H in an anisotropic trap: a lower bound from the local energy, built term by term

An electron moves at distance r from a charge 1 fixed at the origin, and at distance ρ from the z axis. A harmonic trap centred on the origin has frequency 0.5 along z and 0.15 across. E is the ground-state energy. In atomic units
  H = −∇²/2 + V, with V = −1/r + 9ρ²/800 + z²/8.
A large variational calculation gives E ≈ −0.393548 (computed). The task is to prove a lower bound without a basis set.

The configurations are 0 ≤ ρ ≤ r, and V = −1/r + r²/8 − 91ρ²/800. The lowest state is unique and has no nodes, so it is a function of r and ρ. With Δ = ∇²,
  |∇r|² = 1, |∇ρ|² = 1, ∇r·∇ρ = ρ/r, Δr = 2/r, Δρ = 1/ρ.

The local energy of φ = exp(−S) is
  W = Hφ/φ = V + ΔS/2 − |∇S|²/2.
For any state ψ of this form, integration by parts gives ⟨ψ|H − W|ψ⟩ = ∫|∇ψ − ψ∇φ/φ|²/2 ≥ 0, so E ≥ inf W (Barta's inequality). Here S must be finite inside the region. It may have cusps, but no kink across a surface, which would add a delta function to W. W is concave in the coefficients of S, so optimizing them is a convex problem with one constraint for each configuration, and only a few constraints are active. Adding a multiple of f to S changes W at the rate Δf/2 − ∇S·∇f. It can raise the best bound by at most its coefficient times the sum of these rates, weighted by the active constraints' Lagrange multipliers. Limits are for ε → 0⁺. Where W diverges, the constraint is that its leading coefficient is not negative, and the rates are those of that coefficient. The rates use the printed coefficients. Multipliers and optimized values are only computed. The multipliers add up to 1, apart from those where W diverges, and negligible ones are left out. “Proved” means that W ≥ the bound, with its denominators cleared, was verified rigorously for all configurations by Bernstein subdivision. Proved bounds are rounded down, and the gaps and their percentages come from the bounds and E as printed.

Start with S = αr, for which
  W = (α − 1)/r − α²/2 + r²/8 − 91ρ²/800.
With α = 1.02, E ≥ −0.489 is proved, which leaves a gap of 0.095 to the computed E.
At the optimum, the active constraint is:
  (1) r = 0.98, ρ = 0.98 (perpendicular to the axis): multiplier 1
Constraint (1) lies on r = ρ, where
  W = (α − 1)/ρ − α²/2 + 9ρ²/800.

Each new term comes from a scan of simple ones, with constants sized from the variational wave function. Every candidate in turn is added, with all the coefficients roughly optimized, and one is picked by how much of the gap it closes, with a penalty for a long Δf. The other candidates shown are sampled afterwards, favouring those that gain, but leaving out any that beat it or nearly tie. Pairs of the candidates shown are tried too, though some may be skipped. A pair is kept only if it looks clearly better than those tried that include the term picked and have no tiny coefficient. The search also tries dropping a term that it added earlier, or changing any constant in it. These tries are reported only when they are adopted.

Round 1. About 70 candidates are tried for a term βf, including these:
  f = (r² − ρ²)²/(0.5 + r)², Δf = 16(3r + 2r² + 10ρ² − 2r³ + 14rρ²)(r² − ρ²)/(r(1 + 2r)⁴).
  f = (r² − ρ²)/(5 + r²), Δf = 2/(5 + r²) − 14r²/(5 + r²)² + 14ρ²/(5 + r²)² + 8r⁴/(5 + r²)³ − 8r²ρ²/(5 + r²)³.
  f = r(r² − ρ²)/(1 + r), Δf = 2(4r² − 3ρ² + 4r³ − 2rρ² + r⁴)/(r(1 + r)³).
  f = ρ²/(r(3 + r)), Δf = 4/(r(3 + r)) − 4ρ²/(r³(3 + r)) − 4ρ²/(r²(3 + r)²) + 2ρ²/(r(3 + r)³).
With all the coefficients optimized again:
  f | rate at (1) | best β | bound
  (r² − ρ²)²/(0.5 + r)² | 0 | no gain (meaning under about 1% of what is left to gain)
  (r² − ρ²)/(5 + r²) | 0.17 | 0.20 | −0.459
  r(r² − ρ²)/(1 + r) | 0.49 | 0.14 | −0.423
  ρ²/(r(3 + r)) | −0.30 | −0.042 | −0.480
Keep r(r² − ρ²)/(1 + r), so that S = αr + βr(r² − ρ²)/(1 + r).
With β = 0.136 and α = 1.04, E ≥ −0.424 is proved, which leaves a gap of 0.030.
At the optimum, the active constraints are:
  (1) r = 0.81, ρ = 0.81 (perpendicular to the axis): multiplier 0.74
  (2) r = 1.35, ρ = 0.03 (at 1° to the axis): multiplier 0.26

Round 2. About 70 candidates are tried for a term γf, including these:
  f = r², Δf = 6.
  f = ρ²/(3 + ρ), Δf = 4/(3 + ρ) − 5ρ/(3 + ρ)² + 2ρ²/(3 + ρ)³.
  f = ln(2 + r²), Δf = 6/(2 + r²) − 4r²/(2 + r²)².
  f = ln(5 + r²), Δf = 6/(5 + r²) − 4r²/(5 + r²)².
With all the coefficients optimized again:
  f | rates at (1), (2) | weighted sum | best γ | bound
  r² | 1.3, −0.50 | 0.83 | 0.025 | −0.4036
  ρ²/(3 + ρ) | 0.0021, 0.65 | 0.17 | 0.13 | −0.4153
  ln(2 + r²) | 0.31, −0.38 | 0.13 | 0.051 | −0.4171
  ln(5 + r²) | 0.19, −0.15 | 0.10 | 0.12 | −0.4118
Keep r², so that S = αr + βr(r² − ρ²)/(1 + r) + γr².
With γ = 0.025, β = 0.125 and α = 1.003, E ≥ −0.4039 is proved, which leaves a gap of 0.010.
At the optimum, the active constraints are:
  (1) r = 1.62, ρ = 1.62 (perpendicular to the axis): multiplier 0.55
  (2) r = 0.36, ρ = 0.36 (perpendicular to the axis): multiplier 0.23
  (3) r = 1.52, ρ = 0 (along the axis): multiplier 0.22
Constraint (3) lies on ρ = 0, where
  W = (α − 1)/r + 3γ + r²/8 + 4βr/(1 + r) − 4βr²/(1 + r)² + βr³/(1 + r)³ − (α + 2γr + 3βr²/(1 + r) − βr³/(1 + r)²)²/2.

Round 3. About 70 candidates are tried for a term δf, including these:
  f = (r² − ρ²)²/(0.5 + r)².
  f = ρ³/r², Δf = 9ρ/r² − 10ρ³/r⁴.
  f = r² − ρ², Δf = 2.
  f = ρ⁴/(0.5 + r)⁴, Δf = 16ρ²/(0.5 + r)⁴ − 40ρ⁴/(r(0.5 + r)⁵) + 20ρ⁴/(0.5 + r)⁶.
With all the coefficients optimized again:
  f | rates at (1), (2), (3) | weighted sum | best δ | bound
  (r² − ρ²)²/(0.5 + r)² | 0, 0, −2.8 | −0.62 | −0.0020 | −0.4024
  ρ³/r² | −1.4, −2.4, 0 | −1.3 | −0.0019 | −0.4018
  r² − ρ² | 1, 1, −3.1 | 0.098 | 0.0084 | −0.4032
  ρ⁴/(0.5 + r)⁴ | −0.40, 0.12, 0 | −0.19 | −0.0068 | −0.4024
Keep ρ³/r², so that S = αr + βr(r² − ρ²)/(1 + r) + γr² + δρ³/r².
With δ = −0.002, γ = 0.023, β = 0.124 and α = 1.005, E ≥ −0.4022 is proved, which leaves a gap of 0.0087.
At the optimum, the active constraints are:
  (1) r = 1.3, ρ = 1.3 (perpendicular to the axis): multiplier 0.67
  (2) r = 1.44, ρ = 0.54 (at 22° to the axis): multiplier 0.31
  (3) r = 0.06, ρ = 0.03 (at 30° to the axis): multiplier 0.02

Round 4. About 70 candidates are tried for a term ηf, including these:
  f = ln(5 + r²).
  f = ρ²/(r(0.5 + r)), Δf = 4/(r(0.5 + r)) − 4ρ²/(r³(0.5 + r)) − 4ρ²/(r²(0.5 + r)²) + 2ρ²/(r(0.5 + r)³).
  f = r(r² − ρ²)/(3 + r), Δf = 8r/(3 + r) − 6ρ²/(r(3 + r)) − 8r²/(3 + r)² + 8ρ²/(3 + r)² + 2r³/(3 + r)³ − 2rρ²/(3 + r)³.
  f = (r² − ρ²)/(0.5 + r)², Δf = 2/(0.5 + r)² − 12r/(0.5 + r)³ + 12ρ²/(r(0.5 + r)³) + 6r²/(0.5 + r)⁴ − 6ρ²/(0.5 + r)⁴.
  f = ln(5 + ρ²), Δf = 20/(5 + ρ²)².
  f = ρ⁴/(3 + r)², Δf = 16ρ²/(3 + r)² − 20ρ⁴/(r(3 + r)³) + 6ρ⁴/(3 + r)⁴.
With all the coefficients optimized again:
  f | rates at (1), (2), (3) | weighted sum | best η | bound
  ln(5 + r²) | −0.040, −0.18, 0.58 | −0.071 | −0.060 | −0.3996
  ρ²/(r(0.5 + r)) | −0.56, 0.57, 43 | 0.66 | 0.0012 | −0.4014
  r(r² − ρ²)/(3 + r) | 0.30, −0.58, 0.060 | 0.022 | 0.088 | −0.4008
  (r² − ρ²)/(0.5 + r)² | 0.31, −0.61, 1.5 | 0.049 | 0.0056 | −0.4016
  ln(5 + ρ²) | −0.19, 0.27, 0.39 | −0.036 | −0.020 | −0.4014
  ρ⁴/(3 + r)² | 0.051, 0.10, 0.00076 | 0.065 | 0.011 | −0.4014
Keep ln(5 + r²), so that S = αr + βr(r² − ρ²)/(1 + r) + γr² + δρ³/r² + η ln(5 + r²).
With η = −0.06, δ = −0.004, γ = 0.0315, β = 0.1213 and α = 1.0091, E ≥ −0.3999 is proved, which leaves a gap of 0.0064.
At the optimum, the active constraints are:
  (1) r = 1.32, ρ = 0.82 (at 38° to the axis): multiplier 0.5
  (2) r = 0.63, ρ = 0.63 (perpendicular to the axis): multiplier 0.33
  (3) r = 2.8, ρ = 2.8 (perpendicular to the axis): multiplier 0.15
  (4) r = 0.13, ρ = 0.08 (at 38° to the axis): multiplier 0.02

Round 5. About 60 candidates are tried for a term ζf, including these:
  f = ρ³/(3 + r), Δf = 9ρ/(3 + r) − 8ρ³/(r(3 + r)²) + 2ρ³/(3 + r)³.
  f = ρ²/(5 + r²), Δf = 4/(5 + r²) − 14ρ²/(5 + r²)² + 8r²ρ²/(5 + r²)³.
  f = rρ²/(0.5 + r²), Δf = 4r/(0.5 + r²) + 6ρ²/(r(0.5 + r²)) − 18rρ²/(0.5 + r²)² + 8r³ρ²/(0.5 + r²)³.
  f = ρ, Δf = 1/ρ. It makes εW → ζ/2 at r = 1 + ε, ρ = ε, so ζ ≥ 0.
  f = rρ²/(2 + r²), Δf = 4r/(2 + r²) + 6ρ²/(r(2 + r²)) − 18rρ²/(2 + r²)² + 8r³ρ²/(2 + r²)³.
  f = ρ²/(r(1 + r)), Δf = 4/(r(1 + r)) − 4ρ²/(r³(1 + r)) − 4ρ²/(r²(1 + r)²) + 2ρ²/(r(1 + r)³).
With all the coefficients optimized again:
  f | rates at (1), (2), (3), (4) | weighted sum | best ζ | bound
  ρ³/(3 + r) | 0.492, 0.347, −2.58, 0.110 | −0.024 | −0.0069 | −0.3995
  ρ²/(5 + r²) | 0.091, 0.056, −0.26, 0.38 | 0.033 | 0.037 | −0.3989
  rρ²/(0.5 + r²) | 0.37, 0.30, −1.2, 0.72 | 0.12 | 0.0027 | −0.3994
  ρ | −0.066, −0.24, −0.98, 5.6 | −0.15 | no gain
  rρ²/(2 + r²) | 0.26, 0.50, −1.2, 0.19 | 0.12 | 0.031 | −0.3975
  ρ²/(r(1 + r)) | 0.25, −1.0, −0.17, 7.6 | −0.079 | no gain
Keep rρ²/(2 + r²), so that S = αr + βr(r² − ρ²)/(1 + r) + γr² + δρ³/r² + η ln(5 + r²) + ζrρ²/(2 + r²).
With ζ = 0.03, η = −0.16, δ = −0.0043, γ = 0.0327, β = 0.1407 and α = 1.0204, E ≥ −0.3977 is proved, which leaves a gap of 0.0042.
At the optimum, the active constraints are:
  (1) r = 1.32, ρ = 1.21 (at 66° to the axis): multiplier 0.46
  (2) r = 0.44, ρ = 0.38 (at 60° to the axis): multiplier 0.29
  (3) r = 1.7, ρ = 0.7 (at 24° to the axis): multiplier 0.16
  (4) r = 3, ρ = 3 (perpendicular to the axis): multiplier 0.09

Round 6. About 60 candidates are tried for a term κf, including these:
  f = ρ³/(3 + r).
  f = rρ²/(0.5 + r²).
  f = (r² − ρ²)/(0.5 + r²), Δf = 2/(0.5 + r²) − 14r²/(0.5 + r²)² + 14ρ²/(0.5 + r²)² + 8r⁴/(0.5 + r²)³ − 8r²ρ²/(0.5 + r²)³.
  f = ρ³/(1 + r), Δf = 9ρ/(1 + r) − 8ρ³/(r(1 + r)²) + 2ρ³/(1 + r)³.
With all the coefficients optimized again:
  f | rates at (1), (2), (3), (4) | weighted sum | best κ | bound
  ρ³/(3 + r) | 0.098, 0.35, 0.51, −3.0 | −0.042 | −0.0034 | −0.3975
  rρ²/(0.5 + r²) | −0.607, 1.12, 0.663, −1.21 | 0.043 | no gain
  (r² − ρ²)/(0.5 + r²) | 0.15, 0.59, −0.66, 0.11 | 0.14 | 0.010 | −0.3966
  ρ³/(1 + r) | −0.0099, 0.73, 0.88, −4.4 | −0.048 | no gain
Keep (r² − ρ²)/(0.5 + r²), so that S = αr + βr(r² − ρ²)/(1 + r) + γr² + δρ³/r² + η ln(5 + r²) + ζrρ²/(2 + r²) + κ(r² − ρ²)/(0.5 + r²).
With κ = 0.01, ζ = 0.035, η = −0.17, δ = −0.0009, γ = 0.0327, β = 0.1428 and α = 1.0143, E ≥ −0.3968 is proved, which leaves a gap of 0.0033.

In all, S = 1.0143r + 0.1428r(r² − ρ²)/(1 + r) + 0.0327r² − 0.0009ρ³/r² − 0.17 ln(5 + r²) + 0.035rρ²/(2 + r²) + 0.01(r² − ρ²)/(0.5 + r²)
gives E ≥ −0.3968. The gap is 3.4% of the first one. Optimized, all the terms give −0.3966, and leaving out one that was added earlier would give:
  without r(r² − ρ²)/(1 + r): −0.431
  without r²: −0.4057
  without ρ³/r²: −0.3972
  without ln(5 + r²): −0.4012
  without rρ²/(2 + r²): −0.3994